Anticommutation bounds for Ising bonds with mixed axes on a square cupola

With Pauli matrices X, Y, Z on 12 sites, H is the sum of
XᵢXⱼ on i–j = 1–2, 1–9, 2–9, 3–4, 3–10, 4–10, 5–6, 5–11, 6–11, 7–8, 7–12, 8–12
ZᵢZⱼ on i–j = 1–8, 2–3, 4–5, 6–7, 9–10, 9–12, 10–11, 11–12
Bound its lowest eigenvalue E₀.

Bounds, including those on the stars' eigenvalues, are rounded outwards (lower ones down, upper ones up). Percentages come from the printed bounds.

The 20 terms alone give E₀ ≥ −20×1 = −20. If strings P anticommute in pairs, (Σ cP)² = Σ c². Split H into such groups, and add up their minima:
  X₁X₉ + Z₁Z₈ ≥ −√2
  X₂X₉ + Z₂Z₃ ≥ −√2
  X₃X₁₀ + Z₉Z₁₀ ≥ −√2
  X₅X₆ + Z₄Z₅ ≥ −√2
  X₅X₁₁ + Z₁₀Z₁₁ ≥ −√2
  X₇X₈ + Z₆Z₇ ≥ −√2
  X₇X₁₂ + Z₉Z₁₂ ≥ −√2
  X₈X₁₂ + Z₁₁Z₁₂ ≥ −√2
  the 4 terms left, one by one, ≥ −4
So E₀ ≥ −4×1 − 8×√2 ≥ −15.314.

Halving some terms between two groups does better:
  X₁X₂ + 0.5Z₁Z₈ ≥ −√1.25
  X₁X₉ + Z₉Z₁₀ ≥ −√2
  X₂X₉ + 0.5Z₉Z₁₂ ≥ −√1.25
  X₃X₄ + 0.5Z₄Z₅ ≥ −√1.25
  X₃X₁₀ + Z₂Z₃ ≥ −√2
  X₄X₁₀ + Z₁₀Z₁₁ ≥ −√2
  X₅X₆ + 0.5Z₆Z₇ ≥ −√1.25
  X₅X₁₁ + 0.5Z₄Z₅ ≥ −√1.25
  X₆X₁₁ + Z₁₁Z₁₂ ≥ −√2
  X₇X₈ + 0.5Z₁Z₈ ≥ −√1.25
  X₇X₁₂ + 0.5Z₆Z₇ ≥ −√1.25
  X₈X₁₂ + 0.5Z₉Z₁₂ ≥ −√1.25
So E₀ ≥ −8×√1.25 − 4×√2 ≥ −14.602.

Or split H into stars, each with half of each of one site's bonds. Their lowest eigenvalues are at least −1.119 for {1…8} and −1.415 for {9,10,11,12}, so E₀ ≥ −14.612.

From above, take a stabilizer state with X₁X₂ = X₃X₄ = X₅X₆ = X₇X₈ = Z₉Z₁₀ = Z₉Z₁₂ = Z₁₀Z₁₁ = −1. Then Z₁₁Z₁₂ = Z₉Z₁₀·Z₉Z₁₂·Z₁₀Z₁₁ = −1. The other 12 terms average 0, as each anticommutes with one of these (X₁X₉ with Z₉Z₁₀, X₂X₉ with Z₉Z₁₀, X₃X₁₀ with Z₉Z₁₀, X₄X₁₀ with Z₉Z₁₀, X₅X₁₁ with Z₁₀Z₁₁, X₆X₁₁ with Z₁₀Z₁₁, X₇X₁₂ with Z₉Z₁₂, X₈X₁₂ with Z₉Z₁₂, …). So E₀ ≤ −8×1 = −8.

A Lanczos vector on 4096 states certifies E₀ ≤ −9.72574. Relative to that upper bound, the groups are 50% off, the stars 50% and the stabilizer state 18%. A moment bound minimizes ⟨H⟩ requiring only ⟨O†O⟩ ≥ 0, for O in the span of 1 and:
  the 36 single Paulis (5 moments after symmetry): E₀ ≥ −14.001, 44% off
  the 20 terms, knowing only which anticommute (Lovász): E₀ ≥ −14.423, 48% off
  the terms, with their true products (29 moments): E₀ ≥ −10.570, 8.7% off
  + all strings on a site or bond (41 moments, 0.1 s): E₀ ≥ −10.378, 6.7% off
  + products of touching terms (79 moments, 0.1 s): E₀ ≥ −9.788, 0.64% off
  + products of any two terms (303 moments, 1 s): E₀ ≥ −9.72575, <0.001% off

Uncertified means of each type of term:
term | Lovász | last relaxation | a ground state
XX | −0.832 | −0.244 | −0.244
ZZ | −0.555 | −0.851 | −0.851